The monomer–dimer gas on the square–hexagon–dodecagon lattice with two types of bond

The infinite square–hexagon–dodecagon lattice has sites A to L in each cell (r₁,r₂). With a bare letter meaning cell 0, the bonds of type 1 are the translates of A–B, A–C, B–D, C–D, E–G, E–H, F–I, F–J, G–K, H–K, I–L and J–L; those of type 2 are the translates of A–L(0,−1), B–K(1,−1), C–E, D–F, G–J(−1,0) and H–I. Dimers cover bonds, no two sharing a site, with activity 3z on type 1 and z on type 2, where z = 1/2. Bound the pressure p = lim (ln Z)/N per site.

Bounds are rounded outwards (lower ones down, upper ones up). Gaps and percentages come from the printed numbers.

By Heilmann–Lieb the matching polynomial's roots are real, with squares x ≤ 4×6 = 24, as a path continues along bonds of total weight at most 6. So p is the mean of g(x) = ½ ln(1 + (1/2)x), whose derivatives alternate in sign. By Godsil, ⟨xᵏ⟩ counts closed walks of length 2k on the tree of self-avoiding paths, each outward step weighted by its activity over z.

From any site, the paths of 1, 2, … steps weigh 7, 30, 132, 414, 1710, and the closed walks of 2, 4, … steps 7, 7² + 2×3×4 + 6 = 79, 7³ + 2×7×30 + 2×3×4² + 6² + 132 = 1027, then 14173 and 202507.
With three rings of 4 bonds per cell, of total weight 243, the mean first departs from that on the tree of all non-reversing paths at k = 4: 14335 − 8×243/12 = 14173.

For k = 0, 1, …, the moments mₖ = ⟨xᵏ⟩ begin 1, 7, 79, 1027, 14173, 202507, 2963305, 44136295. The means of (24 − x)xᵏ begin 17, 89, 869, 10475, 137645, 1896863.

A Gauss, Radau or Lobatto rule replaces the spectrum by a few weighted nodes with the same moments up to order K, fixing none, one or both ends of x's range as nodes. The others are the roots of a polynomial that is orthogonal under the weight which vanishes at those ends. The rule integrates a Hermite interpolant of g, whose remainder has one sign, so rules with a node at 0 give lower bounds and the others upper bounds.
K = 1: Lobatto gives (17/24) g(0) + (7/24) g(24), so p ≥ 0.374.
   Gauss gives g(7), so p ≤ 0.753.
K = 2: Radau gives (30/79) g(0) + (49/79) g(79/7), so p ≥ 0.587.
   Radau gives (289/319) g(89/17) + (30/319) g(24) ≈ 0.58245 + 0.12061, so p ≤ 0.704.
K = 3: Lobatto gives (571/1738) g(0) + 0.6403 g(869/89) + (79/2534) g(24) ≈ 0 + 0.567 + 0.040, so p ≥ 0.607.
   Gauss, from the roots of 5x² − 79x + 158, gives 0.5811 g((79 − √3081)/10) + 0.4189 g((79 + √3081)/10) ≈ 0.226 + 0.428, so p ≤ 0.654.
K = 4: Radau, from the roots of 158x² − 3013x + 10823, gives 0.2046 g(0) + 0.4594 g(4.801) + 0.3360 g(14.27) ≈ 0 + 0.281 + 0.352, so p ≥ 0.633.
   Radau, from the roots of 1142x² − 16789x + 29519, gives 0.5413 g(2.042) + 0.4509 g(12.66) + 0.007785 g(24) ≈ 0.1904 + 0.4491 + 0.0100, so p ≤ 0.650.
K = 5: Lobatto, from the roots of 29519x² − 524605x + 1647980, gives 0.1764 g(0) + 0.4479 g(4.076) + 0.37290 g(13.695) + 0.002806 g(24) ≈ 0 + 0.24885 + 0.38412 + 0.00360, so p ≥ 0.6365.
   Gauss, from the roots of 41x³ − 1021x² + 6587x − 7557, gives 0.43807 g(1.4571) + 0.315096 g(8.41744) + 0.246833 g(15.0279) ≈ 0.119874 + 0.260007 + 0.264322, so p ≤ 0.6443.
K = 6: Radau, from the roots of 7557x³ − 211907x² + 1666414x − 3017654, gives 0.1101 g(0) + 0.40232 g(2.579) + 0.28920 g(10.04) + 0.19833 g(15.42) ≈ 0 + 0.1666 + 0.2596 + 0.2146, so p ≥ 0.6408.
   Radau, from the roots of 129219x³ − 3046429x² + 18239738x − 19385818, gives 0.415283 g(1.34966) + 0.301664 g(7.5997) + 0.282314 g(14.626) + 0.000738685 g(24) ≈ 0.10708 + 0.23659 + 0.29895 + 0.00095, so p ≤ 0.6436.

Gaps are relative to the last row's midpoint, p ≈ 0.642, and some odd K are skipped.
K | p ≥ | p ≤ | gap/p
6 | 0.6408 | 0.6436 | 0.44%
7 | 0.6412 | 0.6426 | 0.22%
8 | 0.64191 | 0.64245 | 0.084%
10 | 0.642150 | 0.642246 | 0.015%
12 | 0.642195 | 0.642215 | 0.0031%
13 | 0.6421980 | 0.6422079 | 0.0015%
These rules and 13 exact moments took 0.2 s. The Mayer series begins 7/4 − 79/16 + 1027/48 − 14173/128 ≈ −92.52, with growing terms. At K = 8, knowing only x ≤ 48 gives p ≤ 0.64251, and having no ceiling p ≤ 0.64258, which multiply the gap by 1.1 and 1.2.

The covered share of the sites is ρ = ⟨zx/(1 + zx)⟩. Its derivatives in x alternate too, and the rules without the top node are Padé approximants. These are the first few.
ρ ≤ 7z/(1 + 7z) ≤ 0.7778
ρ ≥ 49z/(7 + 79z) ≥ 0.5268
ρ ≤ (35z + 158z²)/(5 + 79z + 158z²) ≤ 0.6786
ρ ≥ (1106z + 8609z²)/(158 + 3013z + 10823z²) ≥ 0.6190
ρ ≤ (287z + 3908z² + 7557z³)/(41 + 1021z + 6587z² + 7557z³) ≤ 0.6571
K = 13 gives 0.649670 ≤ ρ ≤ 0.649756. The Bethe approximation, which ignores rings, gives p ≈ 0.6364, and that lies 0.90% of p below the lower bound.